# A lower bound from separate bonds, with squares for the couplings between them: 8 electrons in 6 orbitals of nitrous oxide

Nitrous oxide (N₂O, SMILES [N-]=[N+]=O, with its heavy atoms numbered from the left). It lies along z. Bond lengths in Å: N1–N2 1.10; N2–O 1.15. We keep 8 electrons in 6 atom-centred combinations of RHF/cc-pVDZ orbitals, and freeze the other 14. They are 1 = sp(N2→O), 2 = sp(O→N2), 3 = py(N1), 4 = py(N2), 5 = px(O), 6 = py(O). Only the Coulomb integrals (pp|qq) and the larger exchange integrals (pq|pq) are kept, and the mean field of the others is included in h.

H = Σ h_pq E_pq + ½ Σ (pq|rs) (E_pq E_rs − δ_qr E_ps), where E_pq = a†_p↑ a_q↑ + a†_p↓ a_q↓. It is defined by these rounded integrals, in units of 10 millihartree, with h_pq = h_qp and (pq|rs) = (qp|rs) = (rs|pq). Any others are zero.
h11 = −469, h22 = −516, h33 = −266, h44 = −399, h55 = −442, h66 = −449, h12 = −79, h34 = −22, h36 = 5, h46 = −19
(11|11) = 100, (11|22) = 66, (11|33) = 36, (11|44) = 77, (11|55) = 53, (11|66) = 51, (22|22) = 112, (22|33) = 26, (22|44) = 48, (22|55) = 77, (22|66) = 83, (33|33) = 74, (33|44) = 42, (33|55) = 26, (33|66) = 23, (44|44) = 79, (44|55) = 42, (44|66) = 40, (55|55) = 69, (55|66) = 67, (66|66) = 81
(14|14) = 10, (25|25) = 8, (26|26) = 8, (56|56) = 3

Proved bounds are rounded outwards, the gaps between them come from the printed numbers, and a number after “at most” is rounded up. Means, estimates and other approximate numbers below are rounded one at a time, so a list of them can miss its exact total in the last digit, and one that shows as zero may just be small. The bounds and gains that are used to compare choices come from unrounded coefficients, so a proof with rounded ones can differ from them. Choices that are combined are tuned again together, so their gains do not simply add.

The aim is to bound the lowest energy E of 8 electrons from below, while solving nothing larger than two orbitals. Write E12 for E_pq with p = 1 and q = 2, n1 = E11, T12 = E12 + E21, d1 = n1 (n1 − 1)/2 for double occupation, and |X|² = X†X.

An exchange integral K = (pq|pq) contributes −½ K n_p n_q − 2K S_p·S_q + K P_pq to H, where S_p is the spin in orbital p and P_pq = (E_pq² + E_qp²)/2 moves a pair. Between fragments, count its first term as part of the Coulomb repulsion.

## Choosing the fragments

Keep together pairs of orbitals that form bonds in the Hartree–Fock state, and give each fragment the number of electrons that it has there, rounded:
A: orbitals 1 and 2, joined by h12 = −79, with two electrons
B: orbitals 3 and 4, joined by h34 = −22, with two electrons
C: orbital 5, with two electrons
F: orbital 6, with two electrons
Solving each bond in the mean field of the rest gives occupations near m = (1.1, 0.9, 0.9, 1.1, 2, 2). The potential that these put on each orbital from the other fragments is (319.6, 380.2, 161, 286.4, 324.6, 322.9). Measure each fragment's excess of electrons Q, and each bond's dipole D, from them:
QA = n1 + n2 − 2, QB = n3 + n4 − 2, QC = n5 − 2, QF = n6 − 2
DA = (n1 − n2)/2 − 0.1, DB = (n3 − n4)/2 + 0.1

Then, with the mean field's double counting as the constant,
H = −1224.34 + HA + HB + HC + HF + W + 5 T36 − 19 T46 − 20 S1·S4 + 10 P14 − 16 S2·S5 + 8 P25 − 16 S2·S6 + 8 P26 − 6 S5·S6 + 3 P56
HA = −149.4 n1 − 135.8 n2 + 100 d1 + 112 d2 + 66 n1 n2 − 79 T12
HB = −105 n3 − 112.6 n4 + 74 d3 + 79 d4 + 42 n3 n4 − 22 T34
HC = −117.4 n5 + 69 d5
HF = −126.1 n6 + 81 d6
W = 45.5 QA QB + 63 QA QC + 65 QA QF − 29 QA DB + 34 QB QC + 31.5 QB QF + 17 QB DA + 65.5 QC QF − 20 QC DA − 16 QC DB − 28 QF DA − 17 QF DB − 14 DA DB

## A trial state

Each bond's lowest singlet comes from a 3 × 3 matrix. With the electrons created in the order of their orbitals, up before down, the fragments' states are close to
φA = 49|20⟩ + 50|↑↓⟩ − 50|↓↑⟩ + 39|02⟩, with ⟨HA⟩ ≈ −359.39 and ⟨DA²⟩ ≈ 0.43
φB = 32|20⟩ + 50|↑↓⟩ − 50|↓↑⟩ + 37|02⟩, with ⟨HB⟩ ≈ −205.74 and ⟨DB²⟩ ≈ 0.32
φC = |2⟩, with ⟨HC⟩ ≈ −165.80
φF = |2⟩, with ⟨HF⟩ ≈ −171.20
From the unrounded means, their product Φ has an energy of about −2126.46. Mixing in a little of what the couplings do to it, in amounts that are tuned numerically with the whole of H, gives
ψ = (1 + 0.05 DA DB − 0.11 E36 + 0.42 E46) Φ
and summing exactly over its determinants shows that E ≤ −2139.05.

## A first bound

Each T lies between −2 and 2, so the hops between fragments contribute at least −48. Each P_pq − 2 S_p·S_q is at least −1, as its two parts act on different occupations, so the exchange contributes at least −29. W has only cross terms, and since 2xy ≥ −x² − y², it becomes a sum of squares once enough of each Q² and D² is added. What is added is subtracted from that fragment's Hamiltonian. The amounts are tuned numerically. A Q² costs nothing so long as the fragment still prefers its own number of electrons, but a D² costs its mean value, so the tuning keeps those small.

Completing squares exactly, with the last Q eliminated, confirms that
W + 73.1 QA² + 27.8 QB² + 36.8 QC² + 36.2 QF² + 26.6 DA² + 17.5 DB² ≥ 0.
Subtract from each fragment's Hamiltonian all the terms that were added for it to complete squares, and also μQ, with μ = −8.5, which changes nothing as the Q add up to zero. Its lowest levels with each number of electrons, rounded down, are then these.

| fragment | 0 | 1 | 2 | 3 | 4 |
| --- | --- | --- | --- | --- | --- |
| A | −309.67 | −310.23 | −371.50 | −340.97 | −370.07 |
| B | −128.38 | −171.75 | −212.11 | −211.76 | −208.58 |
| C | −164.20 | −162.70 | −165.80 | none | none |
| F | −161.80 | −170.80 | −171.20 | none | none |

Adding the lowest of each gives E ≥ −1224.34 − 48 − 29 − 371.5 − 212.11 − 165.8 − 171.2 = −2221.95.

The lower bound is at most 82.90 below the upper bound. Evaluating each nonnegative part in ψ shows where that slack lies.

| part | slack |
| --- | --- |
| the bound on the hops | 28.92 |
| the bound on the exchange | 29.00 |
| the quadratic form | 23.33 |
| fragment A, above its lowest level | 0.73 |
| fragment B, above its lowest level | 0.84 |
| fragment C, above its lowest level | 0.00 |
| fragment F, above its lowest level | 0.08 |

## What to improve

The couplings lower the energy from Φ to ψ by only about 12.59, as they act at second order, while this bound pays for them at first order. The cure is to use squares whose large part gives zero on Φ.

For the hops, it may help to use each bond's bonding and antibonding orbitals, which are nearly full and nearly empty unless the bond is stretched. Name them after the bond, with a star for antibonding. Before normalizing, simple ones are
A = (1, 1) and A* = (1, −1) on orbitals 1 and 2, with ⟨nA*⟩ ≈ 0.01 in φA
B = (1, 1) and B* = (1, −1) on orbitals 3 and 4, with ⟨nB*⟩ ≈ 0.07 in φB
Between the normalized orbitals, the hops are
−(14/√2) T(B, 6) + (24/√2) T(B*, 6)

With the best coefficients, better squares would gain this much (computed, not proved).

| better squares for | gain |
| --- | --- |
| the hops as they stand | 15.92 |
| the hops in terms of bonding and antibonding orbitals | 15.35 |
| the exchange | 24.40 |
| the dipoles | 17.62 |

Combined with the exchange and the dipoles, the two ways of treating the hops would gain about 67.53 and 66.35 in all, when tuned together. Treat the hops as they stand, the exchange and the dipoles.

Besides rounding, two things can make a proof fall short: its tuning leaves safety margins, and it doesn't split a coupling between two fragments if either unrounded part would be under a fifth of it.

## Squares for the charge transfer

Let [Q > 0] and [Q < 0] project on too many and too few electrons in the fragment of orbital p. Removing an electron from p either starts from Q > 0 or ends at Q < 0, so, summing over spin,
|α a_p [Q > 0] + τ a_q|²/α + |α′ a_p† [Q < 0] − τ a_q†|²/α′ = τ T_pq + α n_p [Q > 0] + (τ²/α) n_q + α′ (2 − n_p) [Q < 0] + (τ²/α′)(2 − n_q).
The terms with α and α′ act only on ionized fragments, whose levels have room to come down. A hop's coefficient can be split into a part τ for each of its ends, to use the room in both fragments. With tuned values, and rounding up,
5 T36 + 4.16(2 − n6) [QF < 0] + 6.01(2 − n3) ≥ 0
−19 T46 + 22.8(2 − n6) [QF < 0] + 15.84(2 − n4) ≥ 0

## Squares for the exchange

The spin S_p of one orbital in a bond turns the bond's singlet into its triplet. So does the anti-Hermitian spin current S_pq − S_qp, where S_pq = ½ a_p† σ a_q with σ the Pauli matrices. A combination Y of the two annihilates the singlet if, apart from its sign, the current's coefficient is the covalent amplitude divided by the sum of the ionic ones. Rounding that gives
Y1 = S1 − 0.57(S12 − S21)
Y2 = S2 + 0.57(S12 − S21)

The spin of a filled or empty orbital gives zero on Φ as it is, so there Y_p = S_p. For a spin S_r in another fragment, summing over components, |α Y_p + ½ τ S_r|²/α = τ S_p·S_r + α |Y_p|² + (τ²/4α) S_r², and α can grow until an excited level of p's fragment comes down to its ground state. With tuned values, and rounding up,
−20 S1·S4 + 43.5|Y1|² + 2.3 S4² ≥ 0
−16 S2·S5 + 4.36|Y2|² + 14.7 S5² ≥ 0
−16 S2·S6 + 25.3|Y2|² + 2.53 S6² ≥ 0
−3 S5·S6 + 8.7 S5² + 0.26 S6² ≥ 0
−3 S5·S6 + 0.26 S6² + 8.7 S5² ≥ 0

Removing a pair from orbital p, with b_p = a_p↓ a_p↑, either starts from Q > 0 in its fragment or ends at Q < −1. With brackets for the projectors on these, and e_p = 1 − n_p + d_p for an empty orbital, the squares |α b_p [Q > 0] + τ b_q|²/α + |α′ b_p† [Q < −1] + τ b_q†|²/α′ give, after rounding up,
10 P14 + 21.3 d1 [QA > 0] + 4.7 d4 + 183 e1 [QA < −1] + 0.55 e4 ≥ 0
8 P25 + 37.2 e5 [QC < −1] + 1.73 e2 ≥ 0
3 P26 + 12 d2 [QA > 0] + 0.75 d6 + 23 e2 [QA < −1] + 0.4 e6 ≥ 0
5 P26 + 20 e6 [QF < −1] + 1.25 e2 ≥ 0
2 P56 + 2.3 e5 [QC < −1] + 1.74 e6 ≥ 0
P56 + 0.91 e6 [QF < −1] + 1.1 e5 ≥ 0

## Squares for the dispersion

Give half of each product of two dipoles to each of its bonds. The terms of W with a dipole are then Σ D V, where the fields are
VA = 17 QB − 20 QC − 28 QF − 7 DB
VB = −29 QA − 16 QC − 17 QF − 7 DA
D doesn't vanish on a bond's state φ, but the anti-Hermitian current E_pq − E_qp excites φ in nearly the same way. So R = D + y (E_pq − E_qp) nearly annihilates it, when y minimizes the length of Rφ:
RA = DA − 0.44(E12 − E21), with ⟨|RA|²⟩ ≈ 0.000 in φA
RB = DB − 0.34(E34 − E43), with ⟨|RB|²⟩ ≈ 0.003 in φB
The current drops out of the cross term of the square w |R + V/2w|² = w |R|² + D V + V²/4w, because it commutes with V. That replaces D V by −V²/4w, a polarization energy, and subtracts w |R|² from the bond's Hamiltonian. So w can grow until that brings one of the bond's other levels down to φ. Tuning all the coefficients together gives w = 95.3 for A and w = 29.8 for B. What is left of W is its terms with two Q, which we call W′.

## The improved bound

Completing squares exactly, with the last Q eliminated, confirms that
W′ − VA²/381.2 − VB²/119.2 + 44.5 QA² + 12.3 QB² + 38.1 QC² + 30.5 QF² + 1.9 DA² + 1.1 DB² ≥ 0.
Subtract from each fragment's Hamiltonian all the terms that were added for it to complete squares, and also μQ, with μ = 14, which changes nothing as the Q add up to zero. Its lowest levels with each number of electrons, rounded down, are then these.

| fragment | 0 | 1 | 2 | 3 | 4 |
| --- | --- | --- | --- | --- | --- |
| A | −359.96 | −270.48 | −361.28 | −360.26 | −334.68 |
| B | −65.76 | −164.90 | −231.47 | −230.79 | −196.41 |
| C | −165.00 | −165.58 | −165.80 | none | none |
| F | −170.97 | −171.85 | −171.95 | none | none |

Adding the lowest of each gives E ≥ −1224.34 − 361.28 − 231.47 − 165.8 − 171.95 = −2154.84.

The lower bound is at most 15.79 below the upper bound. Evaluating each nonnegative part in ψ shows where that slack lies.

| part | slack |
| --- | --- |
| the squares for T36 | 2.65 |
| the squares for T46 | 2.85 |
| the squares for S1·S4 | 1.05 |
| the squares for P14 | 1.38 |
| the squares for S2·S5 | 0.00 |
| the squares for P25 | 0.47 |
| the squares for S2·S6 | 0.40 |
| the squares for P26 | 0.93 |
| the squares for S5·S6 | 0.08 |
| the squares for P56 | 0.00 |
| the square with RA | 1.15 |
| the square with RB | 0.70 |
| the quadratic form | 1.67 |
| fragment A, above its lowest level | 0.25 |
| fragment B, above its lowest level | 2.18 |
| fragment C, above its lowest level | 0.00 |
| fragment F, above its lowest level | 0.02 |
| rounding of the total and of the rows above | 0.01 |

## Result

So −2154.84 ≤ E ≤ −2139.05 is proved for this Hamiltonian. The window is 15.79 wide (about 158 millihartree). Diagonalizing in floating point gives E ≈ −2141.63, which isn't part of the proof.

# The same method for 8 electrons in 6 orbitals of [NC···H···H]⁻ with H1 1.07 Å from C and 2.07 Å from H4

The reacting complex [NC···H···H]⁻, with H1 1.07 Å from C and 2.07 Å from H4, in a straight line. Bond lengths in Å: C–N 1.14. We keep 8 electrons in 6 atom-centred combinations of RHF/def2-SVP orbitals, and freeze the other 8. They are 1 = s(H4), 2 = sp(N), 3 = s(H1), 4 = sp(C→H1), 5 = p(C), 6 = p(N). Only the Coulomb integrals (pp|qq) and the larger exchange integrals (pq|pq) are kept, and the mean field of the others is included in h. Off-diagonal elements of h that are smaller than 20 millihartree are dropped.

H = Σ h_pq E_pq + ½ Σ (pq|rs) (E_pq E_rs − δ_qr E_ps), where E_pq = a†_p↑ a_q↑ + a†_p↓ a_q↓. It is defined by these rounded integrals, in millihartree, with h_pq = h_qp and (pq|rs) = (qp|rs) = (rs|pq). Any others are zero.
h11 = −1475, h22 = −2929, h33 = −2203, h44 = −2873, h55 = −2639, h66 = −2809, h13 = −112, h14 = 76, h23 = −29, h24 = 56, h34 = −440, h56 = −203
(11|11) = 513, (11|22) = 116, (11|33) = 274, (11|44) = 195, (11|55) = 170, (11|66) = 125, (22|22) = 756, (22|33) = 198, (22|44) = 285, (22|55) = 324, (22|66) = 654, (33|33) = 815, (33|44) = 518, (33|55) = 382, (33|66) = 224, (44|44) = 832, (44|55) = 625, (44|66) = 332, (55|55) = 628, (55|66) = 384, (66|66) = 747
(26|26) = 86, (45|45) = 80

The aim is to bound the lowest energy E of 8 electrons from below, while solving nothing larger than two orbitals.

## Choosing the fragments

Keep together pairs of orbitals that form bonds in the Hartree–Fock state, and give each fragment the number of electrons that it has there, rounded:
A: orbital 1, with two electrons
B: orbital 2, with two electrons
C: orbitals 3 and 4, joined by h34 = −440, with two electrons
F: orbitals 5 and 6, joined by h56 = −203, with two electrons
Solving each bond in the mean field of the rest gives occupations near m = (2, 2, 0.7, 1.3, 0.9, 1.1). The potential that these put on each orbital from the other fragments is (967.8, 1704.8, 1534.2, 1851.7, 2015.9, 2060.4). Measure each fragment's excess of electrons Q, and each bond's dipole D, from them:
QA = n1 − 2, QB = n2 − 2, QC = n3 + n4 − 2, QF = n5 + n6 − 2
DC = (n3 − n4)/2 + 0.3, DF = (n5 − n6)/2 + 0.1

Then, with the mean field's double counting as the constant,
H = −6453.55 + HA + HB + HC + HF + W − 112 T13 + 76 T14 − 29 T23 + 56 T24 − 172 S2·S6 + 86 P26 − 160 S4·S5 + 80 P45
HA = −507.2 n1 + 513 d1
HB = −1224.2 n2 + 756 d2
HC = −668.8 n3 − 1021.3 n4 + 815 d3 + 832 d4 + 518 n3 n4 − 440 T34
HF = −623.1 n5 − 748.6 n6 + 628 d5 + 747 d6 + 384 n5 n6 − 203 T56
W = 116 QA QB + 234.5 QA QC + 147.5 QA QF + 79 QA DC + 45 QA DF + 241.5 QB QC + 467.5 QB QF − 87 QB DC − 287 QB DF + 380.75 QC QF + 205.5 QC DF − 155.5 QF DC − 95 DC DF

## A trial state

Each bond's lowest singlet comes from a 3 × 3 matrix. With the electrons created in the order of their orbitals, up before down, the fragments' states are close to
φA = |2⟩, with ⟨HA⟩ ≈ −501.4
φB = |2⟩, with ⟨HB⟩ ≈ −1692.4
φC = 26|20⟩ + 43|↑↓⟩ − 43|↓↑⟩ + 50|02⟩, with ⟨HC⟩ ≈ −1959.0 and ⟨DC²⟩ ≈ 0.39
φF = 31|20⟩ + 50|↑↓⟩ − 50|↓↑⟩ + 39|02⟩, with ⟨HF⟩ ≈ −1271.8 and ⟨DF²⟩ ≈ 0.33
From the unrounded means, their product Φ has an energy of about −11878.2. Mixing in a little of what the couplings do to it, in amounts that are tuned numerically with the whole of H, gives
ψ = (1 + 0.05 DC DF + 0.17 E31 + 0.03 E32 − 0.13 E41 − 0.05 E42) Φ
and summing exactly over its determinants shows that E ≤ −11942.2.

## A first bound

Each T lies between −2 and 2, so the hops between fragments contribute at least −546. Each P_pq − 2 S_p·S_q is at least −1, as its two parts act on different occupations, so the exchange contributes at least −166.

Completing squares exactly, with the last Q eliminated, confirms that
W + 204 QA² + 526 QB² + 472 QC² + 262 QF² + 102 DC² + 139 DF² ≥ 0.
Subtract from each fragment's Hamiltonian all the terms that were added for it to complete squares, and also μQ, with μ = 214, which changes nothing as the Q add up to zero. Its lowest levels with each number of electrons, rounded down, are then these.

| fragment | 0 | 1 | 2 | 3 | 4 |
| --- | --- | --- | --- | --- | --- |
| A | −388.0 | −497.2 | −501.4 | none | none |
| B | −1676.0 | −1536.2 | −1692.4 | none | none |
| C | −1469.2 | −1601.3 | −2000.9 | −1857.3 | −1986.4 |
| F | −621.4 | −978.8 | −1322.3 | −1317.5 | −1309.8 |

Adding the lowest of each gives E ≥ −6453.55 − 546 − 166 − 501.4 − 1692.4 − 2000.9 − 1322.3 = −12682.55.

The lower bound is at most 740.4 below the upper bound.

| part | slack |
| --- | --- |
| the bound on the hops | 430.0 |
| the bound on the exchange | 166.0 |
| the quadratic form | 123.1 |
| fragment A, above its lowest level | 0.3 |
| fragment B, above its lowest level | 0.8 |
| fragment C, above its lowest level | 14.7 |
| fragment F, above its lowest level | 5.2 |
| rounding of the total and of the rows above | 0.3 |

## What to improve

The couplings lower the energy from Φ to ψ by only about 64.0, as they act at second order, while this bound pays for them at first order.

For the hops, it may help to use each bond's bonding and antibonding orbitals, which are nearly full and nearly empty unless the bond is stretched. Before normalizing, simple ones are
C = (3, 4) and C* = (4, −3) on orbitals 3 and 4, with ⟨nC*⟩ ≈ 0.01 in φC
F = (1, 1) and F* = (1, −1) on orbitals 5 and 6, with ⟨nF*⟩ ≈ 0.06 in φF
Between the normalized orbitals, the hops are
−6.4 T(1, C) − 135.2 T(1, C*) + 27.4 T(2, C) − 56.8 T(2, C*)

With the best coefficients, better squares would gain this much (computed, not proved).

| better squares for | gain |
| --- | --- |
| the hops as they stand | 382.2 |
| the hops in terms of bonding and antibonding orbitals | 415.1 |
| the exchange | 139.4 |
| the dipoles | 87.6 |

Combined with the exchange and the dipoles, the two ways of treating the hops would gain about 615.8 and 653.1 in all, when tuned together. Treat the hops in terms of bonding and antibonding orbitals, the exchange and the dipoles.

## Squares for the hops that Pauli's principle blocks

A hop τ T between two nearly full orbitals p and q can hardly act. Summing over spin, |α a_p† − τ a_q†|²/α = τ T_pq + α (2 − n_p) + (τ²/α)(2 − n_q), in which both new terms nearly vanish on Φ. Between two nearly empty orbitals, use |α a_p + τ a_q|²/α in the same way. With α tuned, and rounding up,
−6.4 T(1, C) + 2.8(2 − n1) + 15(2 − nC) ≥ 0
27.4 T(2, C) + 15.5(2 − n2) + 48.6(2 − nC) ≥ 0

## Squares for the charge transfer

With tuned values, and rounding up,
−46.2 T(1, C*) + 128(2 − n1) [QA < 0] + 16.7(2 − nC*) ≥ 0
−89 T(1, C*) + 282 nC* [QC > 0] + 28.1 n1 + 190(2 − nC*) [QC < 0] + 41.7(2 − n1) ≥ 0
−56.8 T(2, C*) + 214(2 − n2) [QB < 0] + 15.1(2 − nC*) ≥ 0

## Squares for the exchange

The spin S_p of one orbital in a bond turns the bond's singlet into its triplet. So does the anti-Hermitian spin current S_pq − S_qp, where S_pq = ½ a_p† σ a_q with σ the Pauli matrices. A combination Y of the two annihilates the singlet if, apart from its sign, the current's coefficient is the covalent amplitude divided by the sum of the ionic ones. Rounding that gives
Y4 = S4 + 0.57(S34 − S43)
Y6 = S6 + 0.71(S56 − S65)

With tuned values, and rounding up,
−172 S2·S6 + 63.3|Y6|² + 117 S2² ≥ 0
−160 S4·S5 + 252|Y4|² + 25.4 S5² ≥ 0

Removing a pair from orbital p, with b_p = a_p↓ a_p↑, either starts from Q > 0 in its fragment or ends at Q < −1. With brackets for the projectors on these, and e_p = 1 − n_p + d_p for an empty orbital, the squares |α b_p [Q > 0] + τ b_q|²/α + |α′ b_p† [Q < −1] + τ b_q†|²/α′ give
86 P26 + 300 e2 [QB < −1] + 24.7 e6 ≥ 0
80 P45 + 159 d4 [QC > 0] + 40.3 d5 + 714 e4 [QC < −1] + 9 e5 ≥ 0

## Squares for the dispersion

The terms of W with a dipole are then Σ D V, where the fields are
VC = 79 QA − 87 QB − 155.5 QF − 47.5 DF
VF = 45 QA − 287 QB + 205.5 QC − 47.5 DC
D doesn't vanish on a bond's state φ, but the anti-Hermitian current E_pq − E_qp excites φ in nearly the same way. So R = D + y (E_pq − E_qp) nearly annihilates it, when y minimizes the length of Rφ:
RC = DC − 0.41(E34 − E43), with ⟨|RC|²⟩ ≈ 0.003 in φC
RF = DF − 0.35(E56 − E65), with ⟨|RF|²⟩ ≈ 0.001 in φF
Tuning all the coefficients together gives w = 335 for C and w = 293 for F.

## The improved bound

Completing squares exactly, with the last Q eliminated, confirms that
W′ − VC²/1340 − VF²/1172 + 12 QA² + 313 QB² + 257 QC² + 247 QF² + 12 DC² + 6 DF² ≥ 0.
Subtract from each fragment's Hamiltonian all the terms that were added for it to complete squares, and also μQ, with μ = 166, which changes nothing as the Q add up to zero. Its lowest levels with each number of electrons, rounded down, are then these.

| fragment | 0 | 1 | 2 | 3 | 4 |
| --- | --- | --- | --- | --- | --- |
| A | −61.0 | −553.8 | −557.6 | none | none |
| B | −1679.0 | −1688.5 | −1692.4 | none | none |
| C | −2012.1 | −2024.6 | −2029.1 | −2023.6 | −1775.5 |
| F | −692.7 | −1032.0 | −1300.8 | −1296.5 | −1195.7 |

Adding the lowest of each gives E ≥ −6453.55 − 557.6 − 1692.4 − 2029.1 − 1300.8 = −12033.45.

The lower bound is at most 91.3 below the upper bound.

| part | slack |
| --- | --- |
| the squares for T(1, C) | 0.4 |
| the squares for T(1, C*) | 19.8 |
| the squares for T(2, C) | 0.6 |
| the squares for T(2, C*) | 18.7 |
| the squares for S2·S6 | 0.5 |
| the squares for P26 | 3.2 |
| the squares for S4·S5 | 15.1 |
| the squares for P45 | 16.0 |
| the square with RC | 1.4 |
| the square with RF | 3.8 |
| the quadratic form | 6.7 |
| fragment A, above its lowest level | 0.3 |
| fragment B, above its lowest level | 0.0 |
| fragment C, above its lowest level | 1.0 |
| fragment F, above its lowest level | 3.7 |
| rounding of the total and of the rows above | 0.1 |

## Result

So, rounding outwards, −12033.5 ≤ E ≤ −11942.2 is proved for this Hamiltonian. The window is 91.3 millihartree wide. Diagonalizing in floating point gives E ≈ −11947.8, which isn't part of the proof.